Three spinless fermions in a box with a barrier, in one dimension

Three spinless fermions (ħ = m = 1) move in the continuum between hard walls at x = ±4, in the potential v(x) = 4χ[0, 1], where χ is 1 on its interval and 0 elsewhere. They have the Gaussian repulsion w(r) = 2 exp(−4r²). E is the lowest level, and E′ the second level.

Bounds, including those on one-particle levels and Onsager's cost, are rounded outwards (lower ones down, upper ones up). Tabulated gaps come from the printed numbers.

The lowest one-particle levels are:
orbital | free wavenumber | energy to first order in v | certified at least
1 | (1/8)π | 0.0771 + 0.9502 | 0.2593
2 | (1/4)π | 0.3084 + 0.1817 | 0.4367
3 | (3/8)π | 0.6940 + 0.6501 | 1.0318
4 | (1/2)π | 1.2337 + 0.5000 | 1.7188
5 | (5/8)π | 1.9277 + 0.4100 | 2.3018
Dropping w gives E ≥ 0.2593 + 0.4367 + 1.0318 = 1.7278.

Onsager: w is positive definite, so the three particles with countercharges 0.5, 0.5 and 0.4 at −2.75, −1 and 2.25 have energy ≥ 0, self-terms included. In place of their repulsion, v gains 0.5w(|x + 2.75|) + 0.5w(|x + 1|) + 0.4w(|x − 2.25|), at a cost of ½(3 + 0.5² + 0.5² + 0.4²)w(0) + 0.25w(1.75) + 0.2w(3.25) + 0.2w(5) ≤ 3.661. The new levels give E ≥ 0.751 + 0.794 + 1.587 − 3.661 = −0.529, worse than dropping w.

A preliminary trial state gives E ≤ 1.79. Bazley's inequality w ≥ P[P(w + c)⁻¹P]⁻¹P − c holds for any projection P and shift c > 0. If P keeps the orbital products with energy under the cutoff 1.79 + 3c, all others stay at or above 1.79, and a finite matrix gives the bound. Projected singly, the pairs in the orbitals (1,2,3), even or odd under exchange, would trade means for harmonic means:
pair | number | ⟨w⟩ | 1/⟨1/(w + 0.3)⟩ − 0.3
(1,2) odd | 1 | 0.003168 − 0.003025 ≈ 0.000143 | 0.000066
(1,3) odd | 1 | 0.398 − 0.341 ≈ 0.057 | 0.023
(2,3) odd | 1 | 0.00393 − 0.00306 ≈ 0.00087 | 0.00037
First order is about 1.7278 + 0.000143 + 0.057 + 0.00087 ≈ 1.786. The cutoff 2.69 keeps two states and gives 1.751. The best trial state's main configurations in the first eight orbitals have these uncertified weights.
orbitals | energy | in that matrix's lowest state | in the best trial state
(1,2,3) | 0.2593 + 0.4367 + 1.0318 = 1.7278 | 1.0000 | 0.9985
(2,3,5) | 0.4367 + 1.0318 + 2.3018 = 3.7703 | left out | 0.0011
all others | – | under 0.0005 | 0.0004

Rayleigh–Ritz gives upper bounds, and gaps are relative to w's effect, 0.0523.
c | cutoff | states | lower | upper | gap | time
0.3 | 2.69 | 2 | 1.751 | 1.786 | 67% | 20 ms
0.7 | 3.89 | 7 | 1.762 | 1.784 | 42% | 20 ms
1.5 | 6.29 | 21 | 1.770 | 1.783 | 25% | 30 ms
3 | 10.79 | 67 | 1.7764 | 1.7812 | 9.2% | 40 ms
5 | 16.79 | 161 | 1.7787 | 1.7805 | 3.4% | 50 ms
10 | 31.79 | 509 | 1.77983 | 1.78010 | 0.52% | 0.13 s
20 | 61.79 | 1557 | 1.77993 | 1.78006 | 0.25% | 1.7 s
At the fixed cutoff 31.79, c = 0.5 gives 1.77835, c = 5 gives 1.77971, c = 10 gives 1.77983 and c = 11 gives only the omitted states' 31.79 − 3 × 11 = −1.21. Altogether 1.77993 ≤ E ≤ 1.78006. Even without w, the enclosures of the orbital energies would leave a gap of 0.00011.

The same method encloses the other states.
state | bound without w | main orbitals and weight | lower | upper | minus E
second level | 2.4148 | (1,2,4), over 99% | 2.51748 | 2.51768 | [0.73742, 0.73775]
third level | 2.9978 | (1,3,4), over 99% | 3.06568 | 3.06592 | [1.28562, 1.28599]

Other repulsions give:
w | E | E′ − E
0.2 exp(−4r²) | [1.73367, 1.73379] | [0.69222, 0.69254]
0.5 exp(−4r²) | [1.74199, 1.74213] | [0.70014, 0.70050]
exp(−4r²) | [1.75528, 1.75545] | [0.71293, 0.71340]
3 exp(−4r²) | [1.80204, 1.80242] | [0.75966, 0.76086]